The number of promoted electrons in BCl⁺ from energy bounds alone

BCl⁺ has a bond of 1.60 Å, with z pointing from B to Cl. Ĥ is the Coulomb Hamiltonian of 9 electrons (12 more are frozen) in 8 orbitals: 5σ² 6σ² 2π⁴ 7σ¹ of Hartree–Fock (ROHF) in cc-pVTZ, and the 3 virtual combinations closest to the STO-3G space. Its rounded integrals define a finite-basis problem, not the continuum one. Energies are in mEh, with totals counted from E(ROHF) = −483.833 Eh. The spin-averaged Fock levels are 5σ −1463 (80% on Cl), 6σ −956 (77% on Cl), 2π −806 (87% on Cl), 7σ −520 (97% on B), 3π −135 (87% on B) and 8σ 245 (59% on B). Percentages are uncertified weights of orbitals on atoms and, below, of vectors in excitations i → a of the ROHF determinant (only the largest are listed).

ψ is the lowest of 616 ²A₁ states (in C₂v), and A is the number of promoted electrons, the total occupation of the orbitals that ROHF leaves empty. Operators are projected on these states. Enclose ⟨A⟩ in ψ from the concavity of the lowest energy of Ĥ + λA, using a sharp floor under the second level and these trial states, found anew at each λ in fixed orbitals: Ritz vectors in the Hartree–Fock determinant's Krylov spaces. Bounds are rounded outwards. Widths are taken from the printed bounds; other table entries, intermediate steps and diagnostics use unrounded values.

As exceptions, the worked example's bounds on ⟨A⟩, its δ, each λ* and ratios quoted in the text come from the printed numbers. The Ritz bound U is rounded up, and Temple's L down.

The ROHF value is 0. A's spectrum lies between A₋ = 0 and A₊ = 6. With ψ as a trial state, the lowest ²A₁ level of Ĥ + λA obeys E₀(λ) ≤ E₀(0) + λ⟨A⟩. So ⟨A⟩ is enclosed by a Ritz bound U ≥ E₀(0) and Temple's L = E − σ²/(β − E) ≤ E₀(±λ), where E and σ are a trial state's mean energy and spread. β is the second level (at λ = 0, 92% 2π → 3π) rounded down, and is proved by an untimed Cholesky factorization after lifting the lowest state. λ is in mEh.

Krylov 6 (6 functions) has U = −47.69. At λ = 200, L = −35.855 − 23.433²/(320 + 35.855) ≈ −37.40, so ⟨A⟩ ≥ (−37.40 + 47.69)/200 ≈ 0.05. At λ = −100, L = −57.867 − 54.536²/(124 + 57.867) ≈ −74.23, so ⟨A⟩ ≤ (−47.69 + 74.23)/100 ≈ 0.27.
λ | E | σ | β | L | ⟨A⟩
−500 | −319.80 | 264 | −507 | none | –
−200 | −74.83 | 82.8 | 12 | −153.88 | ≤ 0.54
−100 | −57.87 | 54.5 | 124 | −74.23 | ≤ 0.27
−50 | −52.22 | 45.7 | 179 | −61.25 | ≤ 0.28
−20 | −49.39 | 41.4 | 211 | −55.99 | ≤ 0.42
0 | −47.69 | 39.0 | 233 | −53.10 | –
50 | −43.97 | 33.7 | 279 | −47.49 | ≥ 0.00
100 | −40.84 | 29.6 | 298 | −43.42 | ≥ 0.04
200 | −35.85 | 23.4 | 320 | −37.40 | ≥ 0.05
500 | −26.54 | 13.9 | 351 | −27.06 | ≥ 0.04
1000 | −18.76 | 8.11 | 374 | −18.93 | ≥ 0.02

Summed over excited states, the uncertified curvature −E₀″(0) is χ = 2×0.0966²/299 (49% 2π → 3π) + 2×0.134²/372 (42% 2π → 3π) + 2×0.0789²/442 (82% 2π → 3π) + 2×0.113²/764 (77% 6σ 7σ → 3π²) + … ≈ 0.000385. If the uncertainty δ = U − L(0) = 5.41 and χ stayed constant, ±λ would give a width of 2δ/λ + χλ, which is least, 0.13, at λ* = √(10.82/0.000385) ≈ 170. At the two best λ, though, E − L is 1.5 and 16. Of the actual 0.22, rounding aside, about 70% comes from the errors of L, 24% from curvature and the rest from the error of U. Upper bounds E cannot replace L: doing so at λ = ±20 would claim [0.0787, 0.0850], and miss the true 0.0884.

For each trial space, trying round λ in a range set by λ*, the excitation gap and A's spread, and with the width in units of 0.0884, the distance from ROHF's 0 to the uncertified true 0.0884:
trial | dimension | ms each | δ | λ* | best λ tried | lower | upper | width
ROHF | 1 | <0.1 | 270 | 1200 | 1000, −100 | A₋ | 5.2 | 59
Krylov 2 | 2 | 1 | 52 | 520 | 1000, −100 | 0.0 | 1.1 | 12
Krylov 4 | 4 | 2 | 14 | 270 | 500, −100 | 0.03 | 0.42 | 4.4
Krylov 6 | 6 | 3 | 5.4 | 170 | 200, −100 | 0.05 | 0.27 | 2.5
Krylov 8 | 8 | 4 | 1.4 | 85 | 100, −50 | 0.066 | 0.152 | 0.97
Krylov 12 | 12 | 5 | 0.046 | 15 | ±20 | 0.083 | 0.096 | 0.15
Krylov 16 | 16 | 6 | 0.0041 | 4.6 | ±5 | 0.0866 | 0.0903 | 0.042

From Krylov 6 to Krylov 16, δ shrinks 1300-fold and the width 59-fold. The largest changes of occupation from ROHF are 5σ −0.005, 6σ −0.023, 2π −0.058, 3π +0.068 and 8σ +0.021 (uncertified).

Varying B–Cl, with new orbitals but λ kept near its best value above, Krylov 16 gives:
B–Cl | ROHF value | β − U | δ | λ | lower | upper
1.40 Å | 0 | 361 | 0.00067 | ±2 | 0.0701 | 0.0714
1.60 Å | 0 | 282 | 0.0041 | ±5 | 0.0866 | 0.0903
1.90 Å | 0 | 191 | 0.015 | ±5 | 0.1266 | 0.1364
2.20 Å | 0 | 123 | 0.042 | ±10 | 0.180 | 0.202

So ⟨A⟩ rises at each step from 1.40 Å to 2.20 Å.